Local energies for Rydberg atoms with blockade on a wheel with seven spokes

The bonds ⟨ij⟩ are 1–2, 1–7, 1–8, 2–3, 2–8, 3–4, 3–8, 4–5, 4–8, 5–6, 5–8, 6–7, 6–8, 7–8. Each atom is 0 or 1 (excited, at energy δ), and bonded atoms are never both excited. Each allowed flip has amplitude −g. Enclose the lowest eigenvalue E₀ for
  (a) g = 1 on site 8 and 3 elsewhere; δ = −6 on site 8 and −3 elsewhere
  (b) g = 1; δ = −4
  (c) g = 1; δ = 0

Bounds are rounded outwards (lower ones down, upper ones up). Percentages come from the rounded numbers as printed.

(a) No off-diagonal element is positive, so by Perron–Frobenius some ground state is nonnegative and has every symmetry. Up to the site permutations (1 2 3 4 5 6 7) and (1 2)(3 7)(4 6), the amplitudes (with their weights) are ψ₁ on 00000000 (1), ψ₂ on 10000000 (7), ψ₃ on 00000001 (1), ψ₄ on 10100000 (7), ψ₅ on 10010000 (7), ψ₆ on 10101000 (7). The weight w counts the configurations that share an amplitude. H is symmetric for the squared norm Σ wψ², and ⟨H⟩ = Σ wψ(Hψ)/Σ wψ². On the amplitudes, H acts as
  (Hψ)₁ = −21ψ₂ − ψ₃
  (Hψ)₂ = −3ψ₁ − 3ψ₂ − 6ψ₄ − 6ψ₅
  (Hψ)₃ = −ψ₁ − 6ψ₃
  (Hψ)₄ = −6ψ₂ − 6ψ₄ − 6ψ₆
  (Hψ)₅ = −6ψ₂ − 6ψ₅ − 3ψ₆
  (Hψ)₆ = −6ψ₄ − 3ψ₅ − 9ψ₆
The row sums are −22, −18, −7, −18, −15, −18, so E₀ ≥ −22 (Gershgorin).

For any positive ψ, the lowest level is a weighted average of the entry-by-entry ratios Hψ/ψ, as the overlap of ψ with that nonnegative ground state shows. So the least ratio is a lower bound (Barta), while ⟨H⟩ is an upper bound. ψ = (5, 4, 1, 4, 3, 4) gives Hψ = (−85, −69, −11, −72, −54, −69), with ratios −17, −17.25, −11, −18, −18, −17.25. The least gives E₀ ≥ −18, and ⟨H⟩ = (−425 − 1932 − 11 − 2016 − 1134 − 1932)/(25 + 112 + 1 + 112 + 63 + 112) = −298/17 ≤ −17.5294.

ψ = (16, 13, 2, 14, 10, 13) gives Hψ = (−275, −231, −28, −240, −177, −231), with ratios of about −17.19, −17.77, −14, −17.14, −17.7, −17.77. The least gives E₀ ≥ −231/13 ≥ −17.7693, and ⟨H⟩ = (−4400 − 21021 − 56 − 23520 − 12390 − 21021)/(256 + 1183 + 4 + 1372 + 700 + 1183) ≤ −17.5410.

ψ = (33, 27, 3, 28, 21, 27) gives Hψ = (−570, −474, −51, −492, −369, −474), with ratios of about −17.27, −17.56, −17, −17.57, −17.57, −17.56. The least gives E₀ ≥ −123/7 ≥ −17.5715, and ⟨H⟩ = (−18810 − 89586 − 153 − 96432 − 54243 − 89586)/(1089 + 5103 + 9 + 5488 + 3087 + 5103) ≤ −17.5466.

Hence −17.5715 ≤ E₀ ≤ −17.5466, a gap of 0.29% of the trial energy's depth below the best unsymmetrized configuration (at −9). Numerically (uncertified) E₀ ≈ −17.5470, so the lower bound has 98% of the slack.

(b) Now
  (Hψ)₁ = −7ψ₂ − ψ₃
  (Hψ)₂ = −ψ₁ − 4ψ₂ − 2ψ₄ − 2ψ₅
  (Hψ)₃ = −ψ₁ − 4ψ₃
  (Hψ)₄ = −2ψ₂ − 8ψ₄ − 2ψ₆
  (Hψ)₅ = −2ψ₂ − 8ψ₅ − ψ₆
  (Hψ)₆ = −2ψ₄ − ψ₅ − 12ψ₆
The row sums are −8, −9, −5, −12, −11, −15, so E₀ ≥ −15.

ψ = (2, 2, 1, 3, 2, 6) gives Hψ = (−15, −20, −6, −40, −26, −80), with ratios of about −7.5, −10, −6, −13.33, −13, −13.33. The least gives E₀ ≥ −40/3 ≥ −13.3334, and ⟨H⟩ = (−30 − 280 − 6 − 840 − 364 − 3360)/(4 + 28 + 1 + 63 + 28 + 252) = −610/47 ≤ −12.9787.

ψ = (2, 2, 1, 5, 3, 11) gives Hψ = (−15, −26, −6, −66, −39, −145), with ratios of about −7.5, −13, −6, −13.2, −13, −13.18. The least gives E₀ ≥ −66/5 = −13.2, and ⟨H⟩ = (−30 − 364 − 6 − 2310 − 819 − 11165)/(4 + 28 + 1 + 175 + 63 + 847) = −7347/559 ≤ −13.1431.

ψ = (4, 7, 1, 19, 11, 42) gives Hψ = (−50, −92, −8, −250, −144, −553), with ratios of about −12.5, −13.14, −8, −13.16, −13.09, −13.17. The least gives E₀ ≥ −79/6 ≥ −13.1667, and ⟨H⟩ = (−200 − 4508 − 8 − 33250 − 11088 − 162582)/(16 + 343 + 1 + 2527 + 847 + 12348) ≤ −13.1598.

Hence −13.1667 ≤ E₀ ≤ −13.1598, a gap of 0.59% of the trial energy's depth below the best unsymmetrized configuration (at −12). Numerically E₀ ≈ −13.16011, so the lower bound has 96% of the slack.

(c) Now
  (Hψ)₁ = −7ψ₂ − ψ₃
  (Hψ)₂ = −ψ₁ − 2ψ₄ − 2ψ₅
  (Hψ)₃ = −ψ₁
  (Hψ)₄ = −2ψ₂ − 2ψ₆
  (Hψ)₅ = −2ψ₂ − ψ₆
  (Hψ)₆ = −2ψ₄ − ψ₅
The row sums are −8, −5, −1, −4, −3, −3, so E₀ ≥ −8.

ψ = (3, 2, 1, 2, 1, 1) gives Hψ = (−15, −9, −3, −6, −5, −5), with ratios −5, −4.5, −3, −3, −5, −5. The least gives E₀ ≥ −5, and ⟨H⟩ = (−45 − 126 − 3 − 84 − 35 − 35)/(9 + 28 + 1 + 28 + 7 + 7) = −41/10 = −4.1.

ψ = (17, 10, 4, 7, 6, 5) gives Hψ = (−74, −43, −17, −30, −25, −20), with ratios of about −4.35, −4.3, −4.25, −4.29, −4.17, −4. The least gives E₀ ≥ −74/17 ≥ −4.3530, and ⟨H⟩ = (−1258 − 3010 − 68 − 1470 − 1050 − 700)/(289 + 700 + 16 + 343 + 252 + 175) = −7556/1775 ≤ −4.2569.

ψ = (78, 45, 19, 31, 26, 21) gives Hψ = (−334, −192, −78, −132, −111, −88), with ratios of about −4.28, −4.27, −4.11, −4.26, −4.27, −4.19. The least gives E₀ ≥ −167/39 ≥ −4.2821, and ⟨H⟩ = (−26052 − 60480 − 1482 − 28644 − 20202 − 12936)/(6084 + 14175 + 361 + 6727 + 4732 + 3087) ≤ −4.2596.

Hence −4.2821 ≤ E₀ ≤ −4.2596, a gap of 0.53% of the trial energy's depth below the best unsymmetrized configuration (at 0). Numerically E₀ ≈ −4.2599, so the lower bound has 99% of the slack.